Two-electron density-matrix bounds for H₂GeSe with Ge–Se at 3.1 Å, (10e, 9o)

The model geometry is planar C2v, with these bond lengths in Å: Ge–Se 2.15; each Ge–H 1.54. Angle: H1–Ge–H2 111°. From there Ge–Se is set to 3.1 Å, the pieces moving rigidly. H is the Coulomb Hamiltonian of 10 electrons in the 9 natural orbitals of a ¹A₁ CASSCF/cc-pVDZ solution, with 29 inner orbitals (15 a₁, 2 a₂, 6 b₁, 6 b₂) kept full. This finite model is defined by its integrals in double precision, and its lower bounds say nothing about the continuum.

Orbitals (C2v labels; main atomic weights):
1 (b₂): Se 4p
2 (a₁): σ(Ge–H); Ge 4s 51%, H 1s 42%
3 (b₂): σ(Ge–H); H 1s 58%, Ge 4p 41%
4 (a₁): σ(Ge–Se); Se 4p 49%, Ge 4p 34%
5 (b₁): π(Ge–Se); Se 4p 66%, Ge 4p 34%
6 (b₁): π*(Ge–Se); Ge 4p 65%, Se 4p 34%
7 (a₁): σ*(Ge–Se); Se 4p 50%, Ge 4p 23%
8 (a₁): σ*(Ge–H); H 1s 44%, Ge 4p 35%
9 (b₂): σ*(Ge–H); Ge 4p 56%, H 1s 41%

The determinant Φ with occupations |222220000⟩ lies at −4476.1494 hartree. E is H's lowest singlet eigenvalue, in millihartree (mEh) from there, and −E will be called the correlation energy. How closely does each positivity condition bound E, and what does it forbid?

Energy bounds are rounded outwards (lower ones down, upper ones up). The gaps and percentages that follow come from the printed numbers, and are rounded down where marked ≥.

⟨H⟩ is linear in the one- and two-electron density matrices (the moments), so its minimum under conditions that every state obeys is a lower bound, here certified in interval arithmetic. The minimizing moments are called the optimum. With annihilators a, occupations n = a†a and their total N, ⟨B†B⟩ ≥ 0 for any linear combination B of monomials aa (D), a†a† (Q) or a†a (G). For aaa (T1) or a†aa (T2), the three-electron terms cancel in ⟨B†B + BB†⟩ ≥ 0. The moments are spin-invariant, and obey the sum rules ⟨X(N − 10)⟩ = ⟨XS_z⟩ = 0 for X = 1 or a†a. So the 10 electrons form 15 singlet and 30 triplet pairs, and the 8 holes 10 and 18. The 534 distinct moments fill blocks of these sizes.
operators | A₁ | A₂ | B₁ | B₂
D, Q, spin 0 | 19 | 6 | 8 | 12
D, Q, spin 1 | 10 | 6 | 8 | 12
G, spin 0 | 29 | 12 | 16 | 24
G, spin 1 | 29 | 12 | 16 | 24
T1, spin 1/2 | 72 | 48 | 52 | 68
T1, spin 3/2 | 20 | 24 | 18 | 22
T2, spin 1/2 | 220 | 144 | 158 | 207
T2, spin 3/2 | 92 | 72 | 70 | 90

H couples Φ by V = 106 mEh to a function with occupations |222202000⟩ that lies Δ = 175 above it, so those two alone reach about Δ/2 − √(V² + Δ²/4) = −50. Full CI (1,408 ¹A₁ functions) gives a state Ψ with the leading weights |222220000⟩ 0.701, |222202000⟩ 0.121, |222111100⟩ 0.070, |222020200⟩ 0.037, |222002200⟩ 0.022, |222102100⟩ 0.0070 and occupations 1.995, 1.979, 1.965, 1.787, 1.606, 0.392, 0.226, 0.028, 0.022. Another singlet lies only about 21 mEh higher, so an optimum may resemble a mixture of states more than Ψ. Ψ proves E ≤ −142.12 and is numerically exact, so a lower bound's gap to that is its own slack. Among cheaper upper bounds, CISD (73 functions) gives −117, CISDT (289 functions) gives −123.1 and CISDTQ (737 functions) gives −140.65.

In the ladder, Pauli caps each spin orbital at one electron. An eigenvalue is the least value of a condition's mean square over B with coefficients of norm 1, and the last column has those below −10⁻⁵ of the next two conditions, at each optimum.
conditions | E ≥ | gap | gap over −E | seconds | eigenvalues
D | −5380 | 5237.88 | 3686% | 0.2 | Q −4.0, G −20
D+Pauli | −4378 | 4235.88 | 2980% | 0.2 | Q −1.0, G −7.0
DQ | −801 | 658.88 | 464% | 0.2 | G −1.7, T1 −0.50
DG | −185.4 | 43.28 | 30% | 0.3 | Q −0.27, T1 −0.26
DQG | −165.0 | 22.88 | 16% | 0.4 | T1 −0.028, T2 −0.048
DQG+T1 | −151.92 | 9.80 | 6.9% | 0.6 | T2 −0.010
DQG+T2 | −144.44 | 2.32 | 1.6% | 3.9 | T1 −0.00008
DQG+T1+T2 | −144.44 | 2.32 | 1.6% | 4.3 | –

D alone lets orbital 2 [σ(Ge–H)] hold 4.85 electrons, and Pauli closes 19% of the D gap.

The D+Pauli optimum violates Q, for example on orbital 2 [σ(Ge–H)]. For B = a†₂↑a†₂↓, B†B = (1−n₂↑)(1−n₂↓) = 1 − n₂↑ − n₂↓ + n₂↑n₂↓ has the mean 0.004 in Ψ, but −0.969 in that optimum. In all, Q closes 84% of the D+Pauli gap. Imposing this inequality alone gives E ≥ −3993, or 11% of the gain from Q.

The DQ optimum violates G, for example on orbitals 1 [Se 4p], 5 [π(Ge–Se)] and 6 [π*(Ge–Se)]. Take B₁ = a†₅↑a₁↓ and B₂ = a†₆↑a₁↓.
rounded mean of | Ψ | DQ
B₁†B₁ = n₁↓(1−n₅↑) = n₁↓ − n₁↓n₅↑ | 0.197 | 0.181
B₂†B₂ = n₁↓(1−n₆↑) = n₁↓ − n₁↓n₆↑ | 0.802 | −0.047
B₁†B₂ = −n₁↓a†₆↑a₅↑ | 0.001 | 0.409
The last column's −0.047 for B₂ is already impossible, and the cross term makes it worse. For B = B₁ − B₂, ⟨B†B⟩ = 0.181 − 0.047 − 2×0.409 = −0.684, against 0.997 in Ψ. In all, G closes 97% of the DQ gap. Imposing this 2×2 block alone gains next to nothing. All of G on these 3 orbitals gives E ≥ −792, or 1.4% of the gain from G.

The DG optimum violates Q, for example on orbital 1 [Se 4p]. For B = a†₁↑a†₁↓, B†B = (1−n₁↑)(1−n₁↓) = 1 − n₁↑ − n₁↓ + n₁↑n₁↓ has the mean 0.002 in Ψ, but −0.064 in that optimum. In all, Q closes 47% of the DG gap. Imposing this inequality alone gives E ≥ −184.7, or 3.4% of the gain from Q.

The DQG optimum violates T1, for example on orbitals 4 [σ(Ge–Se)], 5 [π(Ge–Se)], 6 [π*(Ge–Se)] and 7 [σ*(Ge–Se)]. Take B₁ = a₆↓a₅↑a₄↑ and B₂ = a₇↓a₇↑a₄↑ (braces are anticommutators).
rounded mean of | Ψ | DQG
{B₁†, B₁} = n₄↑n₅↑n₆↓ + (1−n₄↑)(1−n₅↑)(1−n₆↓) = 1 − n₄↑ − n₅↑ − n₆↓ + n₄↑n₅↑ + n₄↑n₆↓ + n₅↑n₆↓ | 0.004 | 0.004
{B₂†, B₂} = n₄↑n₇↑n₇↓ + (1−n₄↑)(1−n₇↑)(1−n₇↓) | 0.008 | 0.001
{B₁†, B₂} = [n₄↑ + (1−n₄↑)]a†₅↑a†₆↓a₇↓a₇↑ = a†₅↑a†₆↓a₇↓a₇↑ | 0.002 | −0.011
In the last column the cross term's size exceeds the Cauchy–Schwarz limit √(0.004×0.001) = 0.002. For B = B₁ + B₂, ⟨B†B + BB†⟩ = 0.004 + 0.001 − 2×0.011 = −0.017, against 0.016 in Ψ. In all, T1 closes 57% of the DQG gap. Imposing this 2×2 block alone gains next to nothing. All of T1 on these 4 orbitals gives E ≥ −164.3, or 5.4% of the gain from T1.

The DQG optimum violates T2, for example on orbitals 4 [σ(Ge–Se)], 5 [π(Ge–Se)], 6 [π*(Ge–Se)] and 7 [σ*(Ge–Se)]. Take B₁ = a†₄↓a₅↑a₄↑ and B₂ = a†₆↓a₇↑a₄↑.
rounded mean of | Ψ | DQG
{B₁†, B₁} = n₄↑(1−n₄↓)n₅↑ + (1−n₄↑)n₄↓(1−n₅↑) = n₄↓ − n₄↑n₄↓ + n₄↑n₅↑ − n₄↓n₅↑ | 0.007 | 0.001
{B₂†, B₂} = n₄↑(1−n₆↓)n₇↑ + (1−n₄↑)n₆↓(1−n₇↑) | 0.010 | 0.001
{B₁†, B₂} = [n₄↑ + (1−n₄↑)]a†₅↑a†₆↓a₇↑a₄↓ = a†₅↑a†₆↓a₇↑a₄↓ | 0.001 | 0.011
In the last column the cross term's size exceeds the Cauchy–Schwarz limit √(0.001×0.001) = 0.001. For B = B₁ − B₂, ⟨B†B + BB†⟩ = 0.001 + 0.001 − 2×0.011 = −0.020, against 0.015 in Ψ. In all, T2 closes 90% of the DQG gap. Imposing this 2×2 block alone gives E ≥ −164.7, or 1.5% of the gain from T2. All of T2 on these 4 orbitals gives E ≥ −163.3, or 8.3% of that gain.

The DQG+T1 optimum violates T2, for example on orbitals 1 [Se 4p], 5 [π(Ge–Se)] and 6 [π*(Ge–Se)]. Take B₁ = a†₁↓a₅↑a₁↑ and B₂ = a†₁↓a₆↑a₁↑.
rounded mean of | Ψ | DQG+T1
{B₁†, B₁} = n₁↑(1−n₁↓)n₅↑ + (1−n₁↑)n₁↓(1−n₅↑) = n₁↓ − n₁↑n₁↓ + n₁↑n₅↑ − n₁↓n₅↑ | 0.0004 | 0.0034
{B₂†, B₂} = n₁↑(1−n₁↓)n₆↑ + (1−n₁↑)n₁↓(1−n₆↑) | 0.0005 | 0.0024
{B₁†, B₂} = [n₁↑(1−n₁↓) − (1−n₁↑)n₁↓]a†₅↑a₆↑ = (n₁↑ − n₁↓)a†₅↑a₆↑ | 0.0000 | 0.0045
In the last column the cross term's size exceeds the Cauchy–Schwarz limit √(0.0034×0.0024) = 0.0029. For B = B₁ − B₂, ⟨B†B + BB†⟩ = 0.0034 + 0.0024 − 2×0.0045 = −0.0032, against 0.0009 in Ψ. In all, T2 closes 76% of the DQG+T1 gap. Imposing this 2×2 block alone gains next to nothing. All of T2 on these 3 orbitals gains next to nothing.

The optima's moments, here and above, are uncertified. In this selection, n with no arrow counts both spins, and S is an orbital's spin.
rounded mean of | Ψ | DQG+T1+T2 | DQG+T1 | DQG | DQ
n₁ | 1.995 | 1.989 | 1.970 | 1.944 | 1.004
n₂ | 1.979 | 1.978 | 1.975 | 1.963 | 1.638
n₃ | 1.965 | 1.963 | 1.955 | 1.957 | 1.565
n₄ | 1.787 | 1.778 | 1.780 | 1.788 | 1.415
n₅ | 1.606 | 1.617 | 1.634 | 1.650 | 1.238
n₆ | 0.392 | 0.384 | 0.379 | 0.372 | 1.311
n₇ | 0.226 | 0.240 | 0.252 | 0.257 | 1.083
n₈ | 0.028 | 0.029 | 0.032 | 0.038 | 0.408
n₉ | 0.022 | 0.023 | 0.025 | 0.032 | 0.339
a†₆↑a†₆↓a₅↓a₅↑ | −0.327 | −0.313 | −0.305 | −0.291 | −0.012
a†₇↑a†₇↓a₄↓a₄↑ | −0.218 | −0.224 | −0.219 | −0.223 | −0.095
a†₈↑a†₈↓a₃↓a₃↑ | −0.061 | −0.062 | −0.065 | −0.074 | −0.068
S₄·S₅ | −0.053 | −0.053 | −0.057 | −0.061 | −0.025
S₆·S₇ | −0.053 | −0.054 | −0.055 | −0.047 | 0.015

So −144.44 ≤ E ≤ −142.12. CISD provably holds at least 117/165.0 ≥ 70.9% of the correlation energy by DQG, and 117/144.44 ≥ 81.0% by DQG+T1+T2.